Four electrons in a tilted lattice of three wells, in one dimension

Four electrons (ħ = m = 1) move in the continuum between hard walls at x = ±6, in the potential v(x) = −0.25 cos(πx/2) + 0.2x. They have the softened Coulomb repulsion w(r) = 1/√(r² + 1). E is the lowest singlet, and E′ the lowest triplet.

Bounds, including those on w, one-electron levels and Onsager's cost, are rounded outwards (lower ones down, upper ones up). Gaps and the percentage recovered come from the printed numbers.

The lowest one-electron levels are:
orbital | free wavenumber | energy to first order in v | certified at least
1 | (1/12)π | 0.034 + 0 | −0.671
2 | (1/6)π | 0.137 + 0 | −0.059
3 | (1/4)π | 0.308 − 0.125 | 0.251
4 | (1/3)π | 0.548 + 0 | 0.689
5 | (5/12)π | 0.857 + 0 | 0.912
Dropping w gives E ≥ −2 × 0.671 − 2 × 0.059 = −1.460, and w ≥ w(12) ≥ 0.083 for each of six pairs raises that to −0.962.

Onsager: w is positive definite, so the four electrons with countercharges 0.8, 1.1, 0.7 and 0.8 at −4.75, −3.75, −1 and 1 have energy ≥ 0, self-terms included. In place of their repulsion, v gains 0.8w(|x + 4.75|) + 1.1w(|x + 3.75|) + 0.7w(|x + 1|) + 0.8w(|x − 1|), at a cost of ½(4 + 0.8² + 1.1² + 0.7² + 0.8²)w(0) + 0.88w(1) + 0.56w(2) + 0.77w(2.75) + 0.56w(3.75) + 0.88w(4.75) + 0.64w(5.75) ≤ 5.062. The new levels give E ≥ 2 × 1.230 + 2 × 1.500 − 5.062 = 0.398, recovering 70% of w's effect (about 2.66).

A preliminary trial state gives E ≤ 1.2. Bazley's inequality w ≥ P[P(w + c)⁻¹P]⁻¹P − c holds for any projection P and shift c > 0. If P keeps the orbital products with energy under the cutoff 1.2 + 6c, all others stay at or above 1.2, and a finite matrix gives the bound. Projected singly, the pairs in the orbitals (1,1,2,2), even or odd under exchange, would trade means for harmonic means:
pair | number | ⟨w⟩ | 1/⟨1/(w + 0.2)⟩ − 0.2
(1,1) even | 1 | 0.766 | 0.719
(1,2) odd | 3 | 0.425 − 0.051 ≈ 0.374 | 0.339
(1,2) even | 1 | 0.425 + 0.051 ≈ 0.476 | 0.394
(2,2) even | 1 | 0.597 | 0.504
First order is about −1.460 + 0.766 + 3 × 0.374 + 0.476 + 0.597 ≈ 1.501. The cutoff 2.4 keeps 118 singlets and gives 1.191. The best trial state's main configurations in the first eight orbitals have these uncertified weights.
orbitals | energy | in that matrix's lowest state | in the best trial state
(1,1,2,2) | −2 × 0.671 − 2 × 0.059 = −1.460 | 0.5054 | 0.5034
(1,1,2,3) | −2 × 0.671 − 0.059 + 0.251 = −1.150 | 0.2575 | 0.2582
(1,1,2,4) | −2 × 0.671 − 0.059 + 0.689 = −0.712 | 0.1649 | 0.1650
(1,1,2,5) | −2 × 0.671 − 0.059 + 0.912 = −0.489 | 0.0213 | 0.0214
(1,2,2,3) | −0.671 − 2 × 0.059 + 0.251 = −0.538 | 0.0110 | 0.0105
(1,1,3,5) | −2 × 0.671 + 0.251 + 0.912 = −0.179 | 0.0097 | 0.0099
(1,1,3,4) | −2 × 0.671 + 0.251 + 0.689 = −0.402 | 0.0096 | 0.0098
all others | – | 0.0206 | 0.0218

Rayleigh–Ritz gives upper bounds, and gaps are relative to w's effect, 2.66.
c | cutoff | states | lower | upper | gap | time
0.2 | 2.4 | 118 | 1.1912 | 1.1984 | 0.27% | 60 ms
0.5 | 4.2 | 320 | 1.1955 | 1.1974 | 0.071% | 0.10 s
1 | 7.2 | 925 | 1.19674 | 1.19705 | 0.012% | 0.49 s
At the fixed cutoff 4.2, c = 0.025 gives 1.1941, c = 0.25 gives 1.1950, c = 0.5 gives 1.1955 and c = 0.55 gives only the omitted states' 4.2 − 6 × 0.55 = 0.9. Altogether 1.19674 ≤ E ≤ 1.19705.

The same method encloses the other states.
state | bound without w | main orbitals and weight | lower | upper | minus E
lowest triplet | −1.150 | (1,1,2,4), 50% | 1.32812 | 1.32841 | [0.13107, 0.13167]
lowest quintet | 0.210 | (1,2,3,4), 55% | 2.047922 | 2.047944 | [0.850872, 0.851204]
The ratio of the quintet's excitation energy to the triplet's lies in [6.462, 6.495].

Other repulsions give:
w | E | E′ − E
0.1/√(r² + 1) | [−1.16607, −1.16604] | [0.29790, 0.29797]
0.25/√(r² + 1) | [−0.74256, −0.74245] | [0.28489, 0.28513]
0.5/√(r² + 1) | [−0.06525, −0.06503] | [0.26600, 0.26702]
1.5/√(r² + 1) | [2.2478, 2.2493] | [0.0242, 0.0271]